The electric field gradient at N12 in heptazine from density matrices under an energy cap

Heptazine, C₆H₃N₇, has the SMILES C1=NC2=NC=NC3=NC=NC(=N1)N23, whose order numbers its heavy atoms. It is held planar, with these (y, z) in Å and their images under y → −y: C1 (2.27, 1.31), N2 (2.37, −0.02), C3 (1.22, −0.70), N4 (1.20, −2.04), C5 (0, −2.62), N10 (−1.17, 2.06), C11 (0, 1.41), N13 (0, 0). Hydrogens lie on the outer bisectors, with C–H = 1.09 Å. Ĥ is the Coulomb Hamiltonian of 6 of its 14 valence π electrons (82 electrons in all are frozen) in 8 orbitals: π₅² π₆² π₇² of Hartree–Fock (RHF) in 6-31G, and the lowest 5 of the 6 virtual π combinations closest to the STO-3G space. Its rounded integrals define a finite-basis problem, not the continuum one. Energies are in mEh, with totals counted from E(RHF) = −609.744 Eh. The Fock levels are π₅ −483, π₆ −483, π₇ −350, π₈ 51, π₉ 102, π₁₀ 102, π₁₁ 271 (18% each on C1 and C9) and π₁₂ 272 (24% on C5). Percentages are uncertified weights of orbitals on atoms and, below, of vectors in excitations i → a of the RHF determinant (only the largest are listed).

ψ is the lowest of 600 ¹A₁ states (in C₂v), and A is the electric field gradient at N12, Σq(3x² − r²)/r⁵ over all other charges q, about that nucleus, averaged over its C₂v images (in a.u.). Operators are projected on these states. Enclose ⟨A⟩ in ψ by semidefinite programs over the 580 elements of the one- and two-electron density matrices, given the electron number N, the spin S and an upper bound U on the energy. Bounds are rounded outwards. Widths are taken from the printed bounds; other table entries, intermediate steps and diagnostics use unrounded values.

The one-electron matrix of A has the rounded eigenvalues −1.091, −0.675, 0.002 (×2), 0.005 (×2), 0.009, 0.018, and the nuclei and frozen electrons add 1.675. Filling the unrounded ones from either end with 3 pairs gives A₋ = −1.86 ≤ A ≤ A₊ = 1.74. Shell by shell, RHF gives 1.6752 (nuclei and frozen electrons) − 2×0.0825 (π₅) − 2×0.3106 (π₆) − 2×0.3192 (π₇) ≈ 0.251. Every state has ⟨O†O⟩ ≥ 0 for O ~ aa (D), a†a† (Q) and a†a (G), and ⟨O†O + OO†⟩ ≥ 0 for aaa (T1) and a†aa (T2). For O ~ a†a that keep its spin and spatial symmetry, the eigenstate ψ also obeys 12 Brillouin equations ⟨[Ĥ, O]⟩ = 0 (B) and, being the lowest, stability, ⟨[O†, [Ĥ, O]]⟩ ≥ 0 (St). So ⟨A⟩ lies between the extremes of A over all density matrices that pass these tests and have ⟨Ĥ⟩ ≤ U; no gap is needed. With U = −36.61, from full CI, verified dual solutions give these intervals, whose widths are in units of 0.0417, the distance from RHF's 0.2506 to the uncertified true 0.2923:
conditions | largest block | seconds | energy ≥ | ⟨A⟩ | width
D and occupations ≤ 2 | 20 | 1.3 | −786 | [−1.64, 1.74] | 81
DQ | 20 | 1.3 | −142 | [−0.32, 1.18] | 36
DQG | 32 | 2.6 | −50 | [0.03, 0.58] | 13
DQG + B | 32 | 2.6 | −50 | [0.21, 0.41] | 4.8
DQG + T1 + T2 | 256 | 130 | −37.05 | [0.24, 0.35] | 2.6
DQG + T1 + T2 + B | 256 | 120 | −37.05 | [0.278, 0.308] | 0.72

B removes 64% of the DQG width. It cannot raise the energy bound, since the relaxed set is closed under orbital rotations. T1 and T2 take the distance from that bound to U from 13.39 to 0.44, for which a square-root law predicts a width of 0.55×√(0.44/13.39) ≈ 0.10; it is 0.11. Keeping occupations between 0 and 2, DQG + B gives [0.16, 0.53] without D, [0.21, 0.41] without Q and [0.01, 0.91] without G.

On states of this N and S, with the squares O†O sorted by O's spin, the DQG certificates read, with rounded multipliers, A − 0.03 ⪰ 0.0108(U − Ĥ) + squares, whose mean in ψ includes 38% from singlet G, 27% from triplet G and 20% from singlet D; and 0.58 − A ⪰ 0.0109(U − Ĥ) + squares, whose mean in ψ includes 32% from singlet G, 31% from triplet G and 28% from singlet D. DQG's extreme one-electron density matrices (uncertified) differ most in:
element | of A | at the minimum | in ψ | at the maximum
π₇–π₁₀ | 0.281 | −0.145 | −0.001 | 0.143
π₆–π₁₀ | 0.28 | −0.052 | 0.043 | 0.156
π₇–π₁₁ | 0.262 | −0.090 | 7×10⁻⁵ | 0.090
π₆–π₁₁ | 0.26 | −0.067 | 0.007 | 0.087
The minimum has |⟨[Ĥ, O]⟩| = 96 for the rotation of π₇ into π₁₀, and a violated doublet T2 condition, led by a†(π₇) a(π₅) a(π₉). The maximum has |⟨[Ĥ, O]⟩| = 100 for the rotation of π₆ into π₁₀, and a violated doublet T2 condition, led by a†(π₆) a(π₅) a(π₉).

Looser caps give these intervals, beside the extremes over genuine states under the same cap:
cap U | all ¹A₁ states (uncertified) | DQG | DQG + B | DQG + B + St
none | – | [−1.86, 1.74] | [−1.64, 1.70] | [−0.79, 1.54]
0 (RHF) | [−0.17, 0.76] | [−0.24, 0.85] | [0.12, 0.53] | [0.12, 0.53]
−34.8 (CISD) | [0.19, 0.40] | [0.01, 0.60] | [0.21, 0.41] | [0.21, 0.41]
−36.61 (full CI) | [0.285, 0.299] | [0.03, 0.58] | [0.21, 0.41] | [0.21, 0.41]

Under the RHF cap, DQG + B gives a narrower interval than perfect knowledge of which density matrices belong to states would. With no cap, B and St leave 65% of DQG's interval, and B alone 93%. The RHF value, 0.2506, is first excluded by DQG + T1 + T2 + B, and that proves that correlation in this space raises ⟨A⟩ by 0.027 to 0.058 a.u. ⟨A⟩ is positive, as DQG is the first to prove.